A ladder of bounds on the lowest ¹A₁′, ³E′ and ¹E′ levels of He₃H₂⁶⁺ (trigonal bipyramid, R = 2.5 bohr)

Two electrons move in the continuum around fixed nuclei: H(1) and H(2) are the poles of a trigonal bipyramid with every edge R, and He(1), He(2) and He(3) go round its equator, where R = 2.5. In atomic units Ĥ = h₁ + h₂ + 1/r₁₂, with h = −∇²/2 − 1/r_H(1) − 1/r_H(2) − 2/r_He(1) − 2/r_He(2) − 2/r_He(3). Energies omit the nuclear repulsion, 6·2/2.5 + 3·4/2.5 + 1/4.082 ≈ 9.845. The point group is D3h, with H(1) at (0, 0, 2.04) and He(1) at (1.44, 0, 0) and the others placed by symmetry. In each of the sectors ¹A₁′ (totally symmetric), ³E′ (transforming like x) and ¹E′, the levels are E₀ ≤ E₁ ≤ …, with each multiplet counted once. Enclose E₀.

Bounds are rounded outwards (lower ones and ρ down, upper ones up). Percentage gaps come from the printed numbers.

The simplest bound unites the centres. With the hydrogen-like g_A = −∇²/2 − 8/r_A, h = (1/8)g_H(1) + (1/8)g_H(2) + (1/4)g_He(1) + (1/4)g_He(2) + (1/4)g_He(3), so dropping the repulsion and filling each g's shells gives at least −64 for singlets (1s²) and −40 for triplets (1s 2s). The states of h below −1.46 are counted by the eigenvalues above 1 of its Birman–Schwinger kernel. Expanding that in 1925 Sturmians, with a bound on the rest, shows that eigenvalue number 27 is at most 0.978, so there are only 26: 6×a₁′ + 5×e′ + 3×a₂″ + 3×e″ + a₂′. Gaussian orbitals |i⟩ approximate those. Bounds on their residuals prove h ≥ Σ eᵢ|i⟩⟨i| − 1.46(1 − P), where P projects on all 26. These are the main ones used below, with their radius about the centre of charge, their mean inverse distance from each kind of centre (which shows where they sit) and their e:

orbital | √⟨r²⟩ | ⟨1/r_H(1)⟩ | ⟨1/r_He(1)⟩ | e
1a₁′ | 1.44 | 0.44 | 0.87 | −4.679
1e′ | 1.60 | 0.40 | 0.97 | −4.323
2a₁′ | 1.87 | 0.65 | 0.63 | −3.091
2e′ | 2.0 | 0.39 | 0.56 | −2.695
3a₁′ | 2.2 | 0.53 | 0.51 | −2.664

¹A₁′ has 6·7/2 (a₁′⊗a₁′) + 5·6/2 (e′⊗e′) + 3·4/2 (a₂″⊗a₂″) + 3·4/2 (e″⊗e″) + 1·2/2 (a₂′⊗a₂′) = 49 configurations. ³E′ has 6·5 (a₁′⊗e′) + 5·4/2 (e′⊗e′) + 5·1 (e′⊗a₂′) + 3·3 (a₂″⊗e″) + 3·2/2 (e″⊗e″) = 57 configurations. ¹E′ has 6·5 (a₁′⊗e′) + 5·6/2 (e′⊗e′) + 5·1 (e′⊗a₂′) + 3·3 (a₂″⊗e″) + 3·4/2 (e″⊗e″) = 65 configurations. Without repulsion a configuration has its bare energy, the sum of its e. A state with an electron outside P is only known to lie above −4.679 − 1.46 = −6.139, a ceiling on every bound from these orbitals. Bazley's projection restores part of the repulsion: by Cauchy–Schwarz, 1/r₁₂ is at least the operator that is (Q r₁₂ Q)⁻¹ on a set Q of configurations and 0 elsewhere, so that replacement lowers every level.

Alone in Q, a configuration is lifted by 1/⟨r₁₂⟩, which is less than its true ⟨1/r₁₂⟩, while the others stay at their bare energies. The lowest few are:

sector | configuration | bare | ⟨r₁₂⟩ | bare + 1/⟨r₁₂⟩ | ⟨1/r₁₂⟩
¹A₁′ | (1a₁′)² | −4.679 − 4.679 = −9.358 | 1.873 | −8.82 | 0.716
¹A₁′ | (1e′)² | −4.323 − 4.323 = −8.646 | 1.594 | −8.02 | 1.02
¹A₁′ | 1a₁′ 2a₁′ | −4.679 − 3.091 = −7.770 | 2.177 | −7.31 | 0.625
¹A₁′ | 1a₁′ 3a₁′ | −4.679 − 2.664 = −7.343 | 2.375 | −6.92 | 0.590
³E′ | 1a₁′ 1e′ | −4.679 − 4.323 = −9.002 | 2.420 | −8.59 | 0.451
³E′ | 1e′ 2a₁′ | −4.323 − 3.091 = −7.414 | 2.409 | −7.00 | 0.475
³E′ | 1a₁′ 2e′ | −4.679 − 2.695 = −7.374 | 2.335 | −6.95 | 0.500
³E′ | 1e′ 2e′ | −4.323 − 2.695 = −7.018 | 2.387 | −6.60 | 0.503
¹E′ | 1a₁′ 1e′ | −4.679 − 4.323 = −9.002 | 1.533 | −8.35 | 0.955
¹E′ | (1e′)² | −4.323 − 4.323 = −8.646 | 2.061 | −8.16 | 0.722
¹E′ | 1e′ 2a₁′ | −4.323 − 3.091 = −7.414 | 2.221 | −6.96 | 0.613
¹E′ | 1a₁′ 2e′ | −4.679 − 2.695 = −7.374 | 2.243 | −6.93 | 0.594

With Q made of all configurations of the lowest orbitals (46 s in all), each sector's first two levels are bounded as follows:

orbitals | size of Q in ¹A₁′ | E₀ ≥ | E₁ ≥ | size of Q in ³E′ | E₀ ≥ | E₁ ≥ | size of Q in ¹E′ | E₀ ≥ | E₁ ≥
1 | 1 | −8.825 | −8.646 | 0 | −9.002 | −7.414 | 0 | −9.002 | −8.646
3 | 2 | −8.810 | −7.858 | 1 | −8.589 | −7.414 | 2 | −8.418 | −7.925
4 | 3 | −8.808 | −7.857 | 1 | −8.589 | −7.414 | 2 | −8.418 | −7.925
5 | 5 | −8.807 | −7.847 | 2 | −8.586 | −7.374 | 3 | −8.417 | −7.908
8 | 10 | −8.792 | −7.827 | 7 | −8.574 | −7.000 | 9 | −8.410 | −7.896
13 | 16 | −8.789 | −7.814 | 14 | −8.571 | −6.996 | 18 | −8.403 | −7.882
18 | 28 | −8.789 | −7.804 | 29 | −8.570 | −6.991 | 34 | −8.401 | −7.870
26 | 49 | −8.787 | −7.797 | 57 | −8.568 | −6.986 | 65 | −8.400 | −7.864

For a normalized ψ of K symmetrized correlated Gaussians, λ = ⟨Ĥ⟩ is an upper bound and r = (Ĥ − λ)ψ is the residual. If λ < ρ ≤ E₁, then (Ĥ − E₀)(Ĥ − ρ) ≥ 0, which gives Temple's E₀ ≥ λ − ‖r‖²/(ρ − λ). Even with half its kinetic energy, h is certified to stay above −8.3. So with T the electrons' kinetic energy and any s > 0, Ĥ + c ≥ (T + s)/2 for c = 16.6 + s/2. Dividing the product by Ĥ + c discounts the residual's short wavelengths, and gives the weighted bound E₀ ≥ λ − μ(ρ + c)/(ρ − λ) for a certified μ ≥ 2⟨r|(T + s)⁻¹|r⟩. Both norms are rounded up far enough to cover the rounding of λ.

¹A₁′ has ρ = −7.797, s = 5 and c = 19.1:

K | λ | ‖r‖² | μ | Temple's bound | weighted bound | seconds
1 | −8.395 | 6.65 | 0.464 | −19.6 | −17.166 | 0.2
2 | −8.673 | 6.93 | 0.165 | −16.59 | −10.802 | 0.3
4 | −8.740 | 4.47 | 0.0480 | −13.49 | −9.316 | 0.7
8 | −8.760 | 3.18 | 0.0169 | −12.07 | −8.959 | 1.5
16 | −8.7677 | 1.79 | 0.00332 | −10.62 | −8.8064 | 4.2
32 | −8.76912 | 0.627 | 0.000443 | −9.415 | −8.77428 | 11
64 | −8.769295 | 0.274 | 4.39×10⁻⁵ | −9.052 | −8.769806 | 41

In the last row ρ − λ = 0.972295, so the weighted bound subtracts 4.39×10⁻⁵·11.303/0.972295 ≤ 0.000511.

³E′ has ρ = −6.986, s = 5 and c = 19.1:

K | λ | ‖r‖² | μ | Temple's bound | weighted bound | seconds
1 | −8.110 | 7.95 | 0.514 | −15.19 | −13.650 | 0.2
2 | −8.383 | 8.19 | 0.263 | −14.25 | −10.664 | 0.3
4 | −8.512 | 5.69 | 0.0784 | −12.25 | −9.135 | 0.6
8 | −8.548 | 3.49 | 0.0166 | −10.79 | −8.677 | 1.7
16 | −8.5560 | 2.07 | 0.00414 | −9.88 | −8.5880 | 4.0
32 | −8.55792 | 0.873 | 0.000652 | −9.114 | −8.56295 | 12
64 | −8.558189 | 0.365 | 6.82×10⁻⁵ | −8.791 | −8.558715 | 43

In the last row ρ − λ = 1.572189, so the weighted bound subtracts 6.82×10⁻⁵·12.114/1.572189 ≤ 0.000526.

¹E′ has ρ = −7.864, s = 5 and c = 19.1:

K | λ | ‖r‖² | μ | Temple's bound | weighted bound | seconds
1 | −7.986 | 10.1 | 0.536 | −90.8 | −57.351 | 0.2
2 | −8.274 | 8.79 | 0.176 | −29.8 | −13.098 | 0.3
4 | −8.342 | 5.98 | 0.0548 | −20.9 | −9.631 | 0.7
8 | −8.371 | 2.70 | 0.0139 | −13.70 | −8.680 | 1.6
16 | −8.3781 | 1.76 | 0.00408 | −11.81 | −8.4673 | 4.1
32 | −8.3799 | 0.747 | 0.000660 | −9.83 | −8.3943 | 12
64 | −8.38021 | 0.355 | 8.68×10⁻⁵ | −9.068 | −8.38210 | 43

In the last row ρ − λ = 0.51621, so the weighted bound subtracts 8.68×10⁻⁵·11.236/0.51621 ≤ 0.00189.

Here are the lower bounds together. In brackets is each one's gap to the best upper bound, relative to the ionization energy (the ion's ground energy, from a separate trial function, less this level's upper bound: −4.678 + 8.769 = 4.091 for ¹A₁′, −4.678 + 8.558 = 3.880 for ³E′, −4.678 + 8.380 = 3.702 for ¹E′).

method | ¹A₁′ | ³E′ | ¹E′
united centres | −64 (1350%) | −40 (810%) | −64 (1502%)
bare | −9.358 (14%) | −9.002 (11%) | −9.002 (17%)
Bazley, one configuration | −8.825 (1.4%) | −8.589 (0.79%) | −8.646 (7.2%)
Bazley, 26 orbitals | −8.787 (0.43%) | −8.568 (0.25%) | −8.400 (0.53%)
Temple | −9.052 (6.9%) | −8.791 (6.0%) | −9.068 (19%)
weighted | −8.769806 (0.012%) | −8.558715 (0.014%) | −8.38210 (0.051%)
E₀ ∈ | [−8.769806, −8.769295] | [−8.558715, −8.558189] | [−8.38210, −8.38021]

³E′ − ¹A₁′ is in [0.210580, 0.211617], and the first row whose bound on ³E′ proves that order is "Bazley, one configuration". ¹E′ − ¹A₁′ is in [0.387195, 0.389596], and the first row whose bound on ¹E′ proves that order is "Bazley, one configuration". Adding at least 9.844 for the centres puts ¹A₁′ above 1.074, at least 5.074 above separated ground-state He⁺ + He⁺ + He²⁺ + H⁺ + H⁺ (−2 − 2 = −4). Adding at least 9.844 for the centres puts ³E′ above 1.285, at least 5.285 above separated ground-state He⁺ + He⁺ + He²⁺ + H⁺ + H⁺. The lowest triplet is ³E′, as the same methods give ³A₂′ ≥ −8.237, ³A₂″ ≥ −7.526, ³A₁′ ≥ −7.306 and at least −7.175 in every other sector. The last trial functions have these means, which are not bounds (Σ runs over the electrons, and equivalent centres are averaged):

state | kinetic energy | r₁₂ | 1/r₁₂ | Σ1/r_H(1) | Σ1/r_He(1)
¹A₁′ | 3.042 | 2.28 | 0.511 | 0.861 | 1.767
³E′ | 3.790 | 2.50 | 0.433 | 0.834 | 1.852
¹E′ | 4.100 | 2.44 | 0.466 | 0.825 | 1.883